Onsager's bound for Rf⁴⁺

In atomic units and in the continuum, 100 electrons around a fixed charge 104 have H = Σ (pᵢ²/2 − 104/rᵢ) + Σ 1/rᵢⱼ, with 4950 pairs. Bound the lowest energy E.

Final and intermediate bounds are rounded outwards (lower ones down, upper ones up), with their coefficients rounded in the safe direction. Gaps and percentages come from the printed numbers.

1. Bare shells. The repulsion is positive and can be dropped. The levels −5408/n², with 2n² places each, fill as 2, 8, 18, 32, 40, so E ≥ −5408·(2 + 8/4 + 18/9 + 32/16 + 40/25) ≥ −51920.

2. Screened shells. Let v = δ/(e^(δr) − 1). Lowering the centrifugal 1/r² to v² + δv makes −104v solvable (Eckart), with levels −(104/n − nδ/2)²/2 for all ℓ < n. Once n²δ ≥ 208 a level counts as 0, which is higher. Their filled sum is at least
S = −(104 − δ/2)² − 4(52 − δ)² − 9(104/3 − 3δ/2)² − 16(26 − 2δ)² − 20(20.8 − 5δ/2)² = −51916.8 + 5200δ − 427δ²/2.
A cloud with potential Q(1/r − v) turns p²/2 − 104/r into Q/104 of the screened operator plus 1 − Q/104 of the bare one, and each is filled separately.

3. One kernel for everything. The kernel w = 1/r − v has a positive Fourier transform (Mathieu's inequality), and w(0) = δ/2. So the w-energy of 100 unit charges and a central −Q, self-energies included, isn't negative: Σ 1/rᵢⱼ ≥ QΣ w(rᵢ) − (100 + Q²)δ/4. Here and below, the rows show the best Q from a scan of integers, and a few others.
Q = 50: E ≥ (25/52)S − (27/52)·51920 − (100/4 + 2500/4)δ ≥ −51920 + 1850δ − 102.7δ², at least −43590 for δ = 9.
Q = 68: E ≥ (17/26)S − (9/26)·51920 − (100/4 + 4624/4)δ ≥ −51920 + 2219δ − 139.6δ², at least −43110 for δ = 7.9.
Q = 100: E ≥ (25/26)S − (1/26)·51920 − (100/4 + 10000/4)δ ≥ −51920 + 2475δ − 205.3δ², at least −44470 for δ = 6.

4. Onsager's inequality. The kernel (1 − e^(−μr))/r < 1/r is positive definite, and completing its square about a potential u(r)/r with u(0) = 0 gives Σ 1/rᵢⱼ ≥ Σ u(rᵢ)/rᵢ − ½∫(u′² + u″²/μ²)dr − 50μ. For u = Q(1 − rv) the integral term is Q²(δ + δ³/(5μ²))(15 − π²)/36, and (15 − π²)/36 < 1/7. The best μ/δ is near (Q²/875)^(1/3).
Q = 50, μ = 1.4δ: E ≥ (25/52)S − (27/52)·51920 − (2500/7 + 2500/(35·1.4²) + 100·1.4/2)δ ≥ −51920 + 2036δ − 102.7δ², at least −41830 for δ = 9.9.
Q = 75, μ = 1.9δ: E ≥ (75/104)S − (29/104)·51920 − (5625/7 + 5625/(35·1.9²) + 100·1.9/2)δ ≥ −51920 + 2806δ − 154.0δ², at least −39140 for δ = 9.1.
Q = 100, μ = 2.3δ: E ≥ (25/26)S − (1/26)·51920 − (10000/7 + 10000/(35·2.3²) + 100·2.3/2)δ ≥ −51920 + 3402δ − 205.3δ², at least −37830 for δ = 8.3.
Q = 104, μ = 2.3δ: E ≥ S − (10816/7 + 10816/(35·2.3²) + 100·2.3/2)δ ≥ −51920 + 3481δ − 213.5δ², at least −37740 for δ = 8.2.

5. A trial state. For this bound, take the filling 1s² 2p⁶ 2s² 3d¹⁰ 3s² 3p⁶ 4f¹⁴ 4s² 4p⁶ 4d¹⁰ 5g¹⁸ 5s² 5p⁶ 5d¹⁰ 5f⁴, which needn't be the atom's own. Average over determinants and drop exchange. By Newton's theorem each pair repels by at most ⟨1/r⟩ of its later member, so each subshell sees a point charge Z* and can be hydrogenic. Within a nodeless one there is a further factor 1 − C(4n, 2n)/16ⁿ, at most 5/8 for 1s, 0.73 for 2p, 0.78 for 3d, 0.81 for 4f and 0.83 for 5g. Some combination of hydrogenic 4f and 5f is orthogonal to the 4f already chosen, and serves as 5f with energy at most −Z*²/50; likewise for 2s, 3s, 3p, 4s, 4p, 4d, 5s, 5p and 5d.
1s²: Z* = 104 − 5/16 = 103.6875, energy −2·103.6875²/2 ≤ −10751
2p⁶: Z* = 104 − 2 − 2.5·0.73 = 100.175, energy −6·100.175²/8 ≤ −7526
2s²: Z* = 104 − 8 − 0.5 = 95.5, energy −2·95.5²/8 ≤ −2280
3d¹⁰: Z* = 104 − 10 − 4.5·0.78 = 90.49, energy −10·90.49²/18 ≤ −4549
3s²: Z* = 104 − 20 − 0.5 = 83.5, energy −2·83.5²/18 ≤ −774
3p⁶: Z* = 104 − 22 − 2.5 = 79.5, energy −6·79.5²/18 ≤ −2106
4f¹⁴: Z* = 104 − 28 − 6.5·0.81 = 70.735, energy −14·70.735²/32 ≤ −2189
4s²: Z* = 104 − 42 − 0.5 = 61.5, energy −2·61.5²/32 ≤ −236
4p⁶: Z* = 104 − 44 − 2.5 = 57.5, energy −6·57.5²/32 ≤ −619
4d¹⁰: Z* = 104 − 50 − 4.5 = 49.5, energy −10·49.5²/32 ≤ −765
5g¹⁸: Z* = 104 − 60 − 8.5·0.83 = 36.945, energy −18·36.945²/50 ≤ −491
5s²: Z* = 104 − 78 − 0.5 = 25.5, energy −2·25.5²/50 ≤ −26
5p⁶: Z* = 104 − 80 − 2.5 = 21.5, energy −6·21.5²/50 ≤ −55
5d¹⁰: Z* = 104 − 86 − 4.5 = 13.5, energy −10·13.5²/50 ≤ −36
5f⁴: Z* = 104 − 96 − 1.5 = 6.5, energy −4·6.5²/50 ≤ −3.3
The sum is −32406.3, and rounding up, E ≤ −32400.

Result: −37740 ≤ E ≤ −32400. Relative to the trial state's total binding, 32400, the gaps are 60.2% (no repulsion), 33.1% (Onsager, one kernel) and 16.5% (Onsager). Screening with Q = 104 closes 72.6% of the first gap.

Uncertified slack: at Q = 104 and δ = 8.2 the true one-particle levels are 1s² −4990, 2s² −959, 2p⁶ −954, 3s² −250, 3p⁶ −245, 3d¹⁰ −234, 4s² −46, 4p⁶ −42, 4d¹⁰ −33, 4f¹⁴ −18, 5s² −0.045, with 38 left near zero. They sum to about −22858, against S ≈ −23633, so step 2 loses 775. A numerical mean field with exchange gives −34334, which is 1934 below the trial bound. That leaves 2631 of the gap 5340 to Onsager's step and that estimate's own error.

Second case. Onsager's bound for Og¹⁸⁺. 100 electrons around a fixed charge 118 have H = Σ (pᵢ²/2 − 118/rᵢ) + Σ 1/rᵢⱼ, with 4950 pairs.

1. Bare shells. The levels −6962/n², with 2n² places each, fill as 2, 8, 18, 32, 40, so E ≥ −6962·(2 + 8/4 + 18/9 + 32/16 + 40/25) ≥ −66840.

2. Screened shells. Their filled sum is at least
S = −(118 − δ/2)² − 4(59 − δ)² − 9(118/3 − 3δ/2)² − 16(59/2 − 2δ)² − 20(23.6 − 5δ/2)² = −66835.2 + 5900δ − 427δ²/2.

3. Onsager's inequality. The kernel (1 − e^(−μr))/r < 1/r is positive definite, and completing its square about a potential u(r)/r with u(0) = 0 gives Σ 1/rᵢⱼ ≥ Σ u(rᵢ)/rᵢ − ½∫(u′² + u″²/μ²)dr − 50μ. The best μ/δ is near (Q²/875)^(1/3).
Q = 50, μ = 1.4δ: E ≥ (25/59)S − (34/59)·66840 − (2500/7 + 2500/(35·1.4²) + 100·1.4/2)δ ≥ −66840 + 2036δ − 90.47δ², at least −55400 for δ = 11.
Q = 75, μ = 1.9δ: E ≥ (75/118)S − (43/118)·66840 − (5625/7 + 5625/(35·1.9²) + 100·1.9/2)δ ≥ −66840 + 2806δ − 135.7δ², at least −52350 for δ = 10.
Q = 100, μ = 2.3δ: E ≥ (50/59)S − (9/59)·66840 − (10000/7 + 10000/(35·2.3²) + 100·2.3/2)δ ≥ −66840 + 3402δ − 181.0δ², at least −50860 for δ = 9.4.
Q = 116, μ = 2.5δ: E ≥ (58/59)S − (1/59)·66840 − (13456/7 + 13456/(35·2.5²) + 100·2.5/2)δ ≥ −66840 + 3691δ − 209.9δ², at least −50620 for δ = 8.8.

4. A trial state.
1s²: Z* = 118 − 5/16 = 117.6875, energy −2·117.6875²/2 ≤ −13850
2p⁶: Z* = 118 − 2 − 2.5·0.73 = 114.175, energy −6·114.175²/8 ≤ −9776
2s²: Z* = 118 − 8 − 0.5 = 109.5, energy −2·109.5²/8 ≤ −2997
3d¹⁰: Z* = 118 − 10 − 4.5·0.78 = 104.49, energy −10·104.49²/18 ≤ −6065
3s²: Z* = 118 − 20 − 0.5 = 97.5, energy −2·97.5²/18 ≤ −1056
3p⁶: Z* = 118 − 22 − 2.5 = 93.5, energy −6·93.5²/18 ≤ −2914
4f¹⁴: Z* = 118 − 28 − 6.5·0.81 = 84.735, energy −14·84.735²/32 ≤ −3141
4s²: Z* = 118 − 42 − 0.5 = 75.5, energy −2·75.5²/32 ≤ −356
4p⁶: Z* = 118 − 44 − 2.5 = 71.5, energy −6·71.5²/32 ≤ −958
4d¹⁰: Z* = 118 − 50 − 4.5 = 63.5, energy −10·63.5²/32 ≤ −1260
5g¹⁸: Z* = 118 − 60 − 8.5·0.83 = 50.945, energy −18·50.945²/50 ≤ −934
5s²: Z* = 118 − 78 − 0.5 = 39.5, energy −2·39.5²/50 ≤ −62
5p⁶: Z* = 118 − 80 − 2.5 = 35.5, energy −6·35.5²/50 ≤ −151
5d¹⁰: Z* = 118 − 86 − 4.5 = 27.5, energy −10·27.5²/50 ≤ −151
5f⁴: Z* = 118 − 96 − 1.5 = 20.5, energy −4·20.5²/50 ≤ −33
The sum is −43704, and rounding up, E ≤ −43700.

Result: −50620 ≤ E ≤ −43700. Relative to the trial state's total binding, 43700, the gaps are 53.0% (no repulsion) and 15.8% (Onsager). Screening with Q = 116 closes 70.1% of the first gap.

Uncertified slack: at Q = 116 and δ = 8.8 the true one-particle levels are 1s² −6461, 2s² −1268, 2p⁶ −1262, 3s² −349, 3p⁶ −343, 3d¹⁰ −330, 4s² −77, 4p⁶ −72, 4d¹⁰ −61, 4f¹⁴ −44, 5s² −4.5, 5p⁶ −2.2, 6s² −0.56, 6p⁶ −0.37, 7s² −0.24, 5d¹⁰ −0.22, 7p⁶ −0.18, 8s² −0.13, 6d⁴ −0.13. They sum to about −30928, against (58/59)S − (1/59)·66840 ≈ −32048, so step 2 loses 1120. A numerical mean field with exchange gives −46230, which is 2530 below the trial bound. That leaves 3270 of the gap 6920 to Onsager's step and that estimate's own error.